Casimir inequalities for the spin-(1, 3/2, 1) Heisenberg trimerized chain

Each cell n ∈ ℤ has spins aₙ, bₙ and cₙ of lengths 1, 3/2 and 1 (ħ = 1), and

H = Σₙ [2 (aₙ·bₙ + bₙ·cₙ) + 3 cₙ·aₙ₊₁].

Bound the ground-state energy per cell, e, in exact rationals by adding angular momenta.

Bounds and percentage ranges are rounded outwards (lower ends down, upper ends up). The gap and percentages come from the printed bounds.

Averaged over n, let x = ⟨aₙ·bₙ + bₙ·cₙ⟩/2 and y = ⟨cₙ·aₙ₊₁⟩, so that e = 4x + 3y. A block here is two groups of spins, with one coupling inside each and one between them. The pairs in a group of total length A add up to [A(A + 1) − Σs(s + 1)]/2, and groups of lengths A ≥ B have a scalar product in [−B(A + 1), AB]. A block's lowest level, averaged over its images under the lattice's symmetries, is a linear inequality on the means, and a linear program combines these.

Single bonds give x ≥ −5/2 and y ≥ −2, so e ≥ −10 − 6 = −16.

Blocks of three spins:
- b₁·(a₁ + c₁) ≥ −3/2×(2 + 1), so x ≥ −9/4 (the last optimum had −5/2).
- c₁·(b₁ + a₂) ≥ −1×(5/2 + 1), so x + y ≥ −7/2 (was −9/2).
Then e = x + 3(x + y) ≥ −9/4 − 21/2 = −51/4 = −12.75. An optimal point is x = −9/4, y = −5/4. Such blocks of four, five or six gain nothing in x and y alone.

All two-group blocks of up to six among seven consecutive spins (ordered a₁, b₁, c₁, a₂, …), with 12 unknowns, stay at −51/4.

From above, take products of blocks in which two groups at full length are coupled to their least total spin. The projection theorem gives the moments, and a bond between blocks has their product. Periods of 1, 2 and 3 cells were searched.
- Single spins, repeated every two cells: point a₁, c₁, b₂ up and b₁, a₂, c₂ down. Then x = −3/2 and y = −1, so e ≤ −9.
- Pairs: nothing lower was found.
- Up to five spins, repeated every two cells: couple c₁ + b₂ (spin 5/2) with a₂ to total spin 3/2, pointing down, so that ⟨c₁·a₂⟩ = −7/5, ⟨a₂·b₂⟩ = −21/10, ⟨cᶻ₁⟩ = −21/25, ⟨bᶻ₂⟩ = −63/50 and ⟨aᶻ₂⟩ = 3/5; likewise c₂ + b₃ with a₃, pointing up. Then x = (−2×21/10 − 2×1323/1250)/4 = −987/625 and y = −7/5, so e ≤ −6573/625 = −10.5168.

Numerically, locally translation-invariant density matrices on 7 spins certify e ≥ −12.116 (2 s for the best cluster tried), and a matrix-product state of bond dimension 32 certifies e ≤ −11.974 (1 s). The gap between the rational bounds −51/4 and −6573/625 is 2.23, about 19% of |e| ≈ 11.974. By the numerical bounds, the rational lower bound's own error is 28 to 35% of that gap.

The matrix-product state has x = −1.9896 and y = −1.3387 (uncertified). Its excess over −51/4 is the sum of each inequality's slack times its multiplier:

inequality | slack | multiplier | product
x ≥ −9/4 | 0.2604 | 1 | 0.2604
x + y ≥ −7/2 | 0.1717 | 3 | 0.5151

These products, from the rounded means, add up to 0.7755.

With coupling J on the y bonds, e = 4x + Jy. The inequalities above give:

J | optimal x, y | e ≥
0 to 4 | −9/4, −5/4 | −9 − (5/4)J
4 to 8 | −3/2, −2 | −6 − 2J